A four-state model of the dipole moment μ_z of TlF, bounded by hand

TlF has a bond of 2.12 Å, with z pointing from Tl to F. Take the Coulomb Hamiltonian Ĥ of 8 electrons (22 more are frozen) in 7 orbitals: 6σ² 3π⁴ 7σ² of Hartree–Fock (RHF) in def2-TZVP (whose core potential replaces a further 60 electrons, not counted in the labels), and the span of their 3 most occupied MP2 natural virtuals. A is the dipole moment μ_z, Σqz over all charges q, about the centre of nuclear charge (in D).

Keep only the RHF determinant Φ and the normalized parts 3π² → 4π² of ĤΦ, 7σ → 8σ of AΦ and 6σ 3π → 8σ 4π of ĤΦ. In that order, rounding defines a finite model. With rows separated by semicolons, the energy above Φ's, in 0.01 Eh, is
H = [0, 33, 0, 28; 33, 252, 0, 32; 0, 0, 99, 18; 28, 32, 18, 245],
and A = −4.593 + 0.1B, with
B = [0, 0, 43, 0; 0, 45, 0, 0; 43, 0, −51, 0; 0, 0, 0, 37].
Enclose ⟨B⟩ in the lowest eigenvector ψ of H, whose eigenvalue is E₀. Bounds are rounded outwards.

The bounds on s² and 2sΔ, and the second proof's energy U, are rounded up before they are used. Widths and the percentage come from the printed numbers.

Without its first row and column, H has Gershgorin discs that start at 252 − 32 = 220, 99 − 18 = 81 and 245 − 32 − 18 = 195. By interlacing, its second eigenvalue is at least β = 81. The discs of B give −94 ≤ B ≤ 45. A trial vector with mean energy U and variance σ² is within an angle of ψ whose sine s obeys s² ≤ σ²/(σ² + (β − U)²). If B has mean b and variance Δ² in it, splitting ψ along and across it gives b − 2sΔ − s²(b + 94) ≤ ⟨B⟩ ≤ b + 2sΔ + s²(45 − b).

Φ itself has U = b = 0, σ² = 33² + 28² = 1873 and Δ² = 43² = 1849. So s² ≤ 1873/(1873 + 81²) ≈ 0.223, 2sΔ ≤ 40.7, and ⟨B⟩ lies in [−62, 51].

First-order perturbation theory gives (1, −33/252, 0/99, −28/245), and 20 times that rounds to v = (20, −3, 0, −2). Then v·v = 413, Hv = (−155, −160, −36, −26) and Bv = (0, −135, 860, −74), so U = −2568/413 ≈ −6.2179, σ² = 51597/413 − U² ≈ 86.270, b = 553/413 ≈ 1.339 and Δ² = 763301/413 − b² ≈ 1846. So s² ≤ 86.270/(86.270 + 87.218²) ≈ 0.0113, 2sΔ ≤ 9.14, and ⟨B⟩ lies in [−9, 11].

Correcting each entry but the first by its residual over H_ii − U gives (20, −3 + 178.7/258.2, 36/105.2, −2 + 38.4/251.2), and 5 times that rounds to v = (100, −12, 2, −9). Then v·v = 10229, Hv = (−648, −12, 36, 247) and Bv = (86, −540, 4198, −333), so U = −66807/10229 ≈ −6.53114, σ² = 482353/10229 − U² ≈ 4.4997, b = 26473/10229 ≈ 2.588 and Δ² = 18033089/10229 − b² ≈ 1756. So s² ≤ 4.4997/(4.4997 + 87.531²) ≈ 0.000587, 2sΔ ≤ 2.04, and ⟨B⟩ lies in [0.4, 4.7].

A second proof needs no gap. If H + λB − L is positive, its mean in ψ gives λ⟨B⟩ ≥ L − E₀ ≥ L − U, with U = −6.531 from the last v. Each L is just under the lowest eigenvalue of H + λB, found numerically, at the best of 12 round λ of each sign. For λ = 0.05 and L = −6.479 that matrix is [6.479, 33, 2.15, 28; 33, 260.729, 0, 32; 2.15, 0, 102.929, 18; 28, 32, 18, 253.329]. Eliminating from the last row up, exactly but shown rounded, leaves [3.3842, 29.4631, 0.1605; 29.4631, 256.6868, −2.2737; 0.1605, −2.2737, 101.65], then [3.384, 29.4667; 29.4667, 256.636], and finally 3.384 − 29.4667²/256.636 ≈ 0.0006. All pivots are positive, so ⟨B⟩ ≥ (−6.479 + 6.531)/0.05 = 1.04.

For λ = −0.05 and L = −6.709 that matrix is [6.709, 33, −2.15, 28; 33, 256.459, 0, 32; −2.15, 0, 108.259, 18; 28, 32, 18, 249.859]. Eliminating from the last row up, exactly but shown rounded, leaves [3.5712, 29.414, −4.1671; 29.414, 252.3607, −2.3053; −4.1671, −2.3053, 106.9623], then [3.4089, 29.3242; 29.3242, 252.311], and finally 3.4089 − 29.3242²/252.311 ≈ 0.0008. All pivots are positive, so ⟨B⟩ ≤ (−6.709 + 6.531)/(−0.05) = 3.56.

The second proof's interval is 1.7 times narrower than the first proof's best. Together they put ⟨B⟩ in [1.04, 3.56], and this model's ⟨A⟩ in [−4.489, −4.237] D. Diagonalization (uncertified) gives E₀ = −6.551, a second eigenvalue of 96.8 against β = 81, and ⟨B⟩ = 2.321, of whose size the width is 109%. With all ¹A₁ states of these orbitals, ⟨A⟩ would be −4.42; the bounds cover neither the truncation nor the rounding.